Building the Kantorovich potential of four dipoles on 11 sites of a honeycomb lattice

A finite lattice model has four dipoles, at most one per site. Along two unit vectors at 60°, the sites are A (2,0), B (4,0), C (2,1), D (0,2), E (1,2), F (3,2), G (1,3), H (2,3), J (0,4), K (2,4), L (0,5):

    A   B
     C
  D E   F
     G H
    J   K
     L

The dipolar pair energy 216/r³ is rounded to w = 216, 42, 27, 12, 8, 5, 3, 3, 2 at squared distances r² = 1, 3, 4, 7, 9, 12, 16, 19, 21. The mean occupations are ρ = A 0.2, B 0.2, C 0.2, D 0.2, E 0.2, F 0.4, G 0.4, H 0.6, J 0.3, K 0.9, L 0.4. A plan is a mixture of configurations (lists of occupied sites) with these means, and V is the least mean repulsion of any plan. No quantum state with these occupations has less.

The pair energies are
   B   C  D   E  F   G   H   J   K   L
A 27 216 27  42 12  12   8   5   3   3
B     42  5  12 42   8  12   3   5   2
C        42 216 42  42  27  12   8   5
D           216  8  42  12  27   5   8
E               27 216  42  42  12  12
F                   42 216  12  42   8
G                      216 216  42  42
H                           42 216  27
J                               27 216
K                                   42

Given any potential u on the sites, call a configuration's repulsion minus its sum of u its net energy. If c is the lowest of the 330 net energies, averaging gives V ≥ c + Σ u_i ρ_i. Start from the Fermi–Amaldi potential, 3/4 of Σ_{j≠i} w_ij ρ_j, rounded: u = A 62, B 38, C 124, D 76, E 186, F 163, G 247, H 308, J 184, K 146, L 109. The lowest is BEHJ, with c = 153 − 38 − 186 − 308 − 184 = −563, so V ≥ −563 + 676.2 = 113.2.

If every lowest configuration has at most k dipoles in a set S, but ρ(S) > k, raising u on S by δ gains δ(ρ(S) − k), until a fuller configuration ties. Each step scans many sets for an S with a large gain. It lists the configurations that are lowest, then one that ties with them soonest and its present net energy.
1. S = GHK has ρ = 1.9 but gets 1 from BEHJ. AFGK has 2 there, at 153 − 62 − 163 − 247 − 146 = −465, so δ = 98. Now u = (62, 38, 124, 76, 186, 163, 345, 406, 184, 244, 109), c = −661, V ≥ 201.4.
2. S = HKL has ρ = 1.9 but gets 1 from AFGK, BEHJ. FGKL has 2 there, at 218 − 163 − 345 − 244 − 109 = −643, so δ = 18. Now u = (62, 38, 124, 76, 186, 163, 345, 424, 184, 262, 127), c = −679, V ≥ 217.6.
3. S = ABDFHJKL has ρ = 3.2 but gets 3 from AFGK, BEHJ, FGKL. AHJK has 4 there, at 301 − 62 − 424 − 184 − 262 = −631, so δ = 48. Now u = (110, 86, 124, 124, 186, 211, 345, 472, 232, 310, 175), c = −823, V ≥ 227.2.
4. S = BCK has ρ = 1.3 but gets 1 from AFGK, AHJK, BEHJ, FGKL. CHJK has 2 there, at 332 − 124 − 472 − 232 − 310 = −806, so δ = 17. Now u = (110, 103, 141, 124, 186, 211, 345, 472, 232, 327, 175), c = −840, V ≥ 232.3.
5. S = ABCDEKL has ρ = 2.3 but gets 2 from AFGK, AHJK, BEHJ, CHJK, FGKL. BEHL has 3 there, at 107 − 103 − 186 − 472 − 175 = −829, so δ = 11. Now u = (121, 114, 152, 135, 197, 211, 345, 472, 232, 338, 186), c = −862, V ≥ 235.6.
6. S = BDK has ρ = 1.3 but gets 1 from AFGK, AHJK, BEHJ, BEHL, CHJK, FGKL. BDHJ has 2 there, at 101 − 114 − 135 − 472 − 232 = −852, so δ = 10. Now u = (121, 124, 152, 145, 197, 211, 345, 472, 232, 348, 186), c = −872, V ≥ 238.6.
7. S = ACDEFHKL has ρ = 3.1 but gets at most 3 from AFGK, AHJK, BDHJ, BEHJ, BEHL, CHJK, FGKL. EHKL has 4 there, at 351 − 197 − 472 − 348 − 186 = −852, so δ = 20. Now u = (141, 124, 172, 165, 217, 231, 345, 492, 232, 368, 206), c = −932, V ≥ 240.6.
8. S = BK has ρ = 1.1 but gets 1 from AFGK, AHJK, BEHL, CHJK, EHKL, FGKL. BHJK has 2 there, at 305 − 124 − 492 − 232 − 368 = −911, so δ = 21. Now u = (141, 145, 172, 165, 217, 231, 345, 492, 232, 389, 206), c = −953, V ≥ 242.7.
9. S = ABCDFHKL has ρ = 3.1 but gets 3 from AFGK, AHJK, BEHL, BHJK, CHJK, EHKL, FGKL. BDHL has 4 there, at 66 − 145 − 165 − 492 − 206 = −942, so δ = 11. Now u = (152, 156, 183, 176, 217, 242, 345, 503, 232, 400, 217), c = −986, V ≥ 243.8.
10. S = DEFJ has ρ = 1.1 but gets 1 from AFGK, AHJK, BDHL, BEHL, BHJK, CHJK, DHKL, EHKL, FGKL. DFGK has 2 there, at 181 − 176 − 242 − 345 − 400 = −982, so δ = 4. Now u = (152, 156, 183, 180, 221, 246, 345, 503, 236, 400, 217), c = −990, V ≥ 244.2.

The lowest configurations can now be mixed into ρ, and such a plan attains the bound:
probability | configuration | repulsion | sum of u
0.2 | AFGK | 12 + 12 + 3 + 42 + 42 + 42 = 153 | 1143
0.2 | CHJK | 27 + 12 + 8 + 42 + 216 + 27 = 332 | 1322
0.1 | BEHL | 12 + 12 + 2 + 42 + 12 + 27 = 107 | 1097
0.1 | BHJK | 12 + 3 + 5 + 42 + 216 + 27 = 305 | 1295
0.1 | DFGK | 8 + 42 + 5 + 42 + 42 + 42 = 181 | 1171
0.1 | DHKL | 12 + 5 + 8 + 216 + 27 + 42 = 310 | 1300
0.1 | EHKL | 42 + 12 + 12 + 216 + 27 + 42 = 351 | 1341
0.1 | FGKL | 42 + 42 + 8 + 42 + 42 + 42 = 218 | 1208
Hence V = 0.2·153 + 0.2·332 + 0.1·107 + 0.1·305 + 0.1·181 + 0.1·310 + 0.1·351 + 0.1·218 = 244.2, which is 206.49 below the mean field, Σ_{i<j} w_ij ρ_i ρ_j = 450.69. Relative to that 206.49, the gap was 63% initially, 13% after step 2, 4.2% after step 5, 0.73% after step 8 and 0.19% after step 9.

Since c doesn't depend on ρ, the same u is a tangent bound for every other density:
charge moved | tangent bound | exact | an optimal plan
0.1 from K to H | 244.2 + 0.1·103 = 254.5 | 274.4 | 0.2 AFGK + 0.2 CHJK + 0.2 EHKL + 0.1 BGHL + 0.1 BHJK + 0.1 DFGK + 0.1 DFHL
0.2 from J to B | 244.2 − 0.2·80 = 228.2 | 231.5 | 0.2 AFGK + 0.2 BDHK + 0.2 FGKL + 0.1 BEHK + 0.1 BEHL + 0.1 CHJK + 0.1 CHKL
0.3 from G to A | 244.2 − 0.3·193 = 186.3 | 208.2 | 0.2 AFJK + 0.2 CHKL + 0.1 ADHK + 0.1 AFGK + 0.1 AHJK + 0.1 BDHK + 0.1 BEHL + 0.1 EFKL
0.6 from K to E | 244.2 − 0.6·179 = 136.8 | 234.2 | 0.2 AEHL + 0.2 CDGH + 0.2 EFJK + 0.1 BEHJ + 0.1 BEHL + 0.1 EFGK + 0.1 EFGL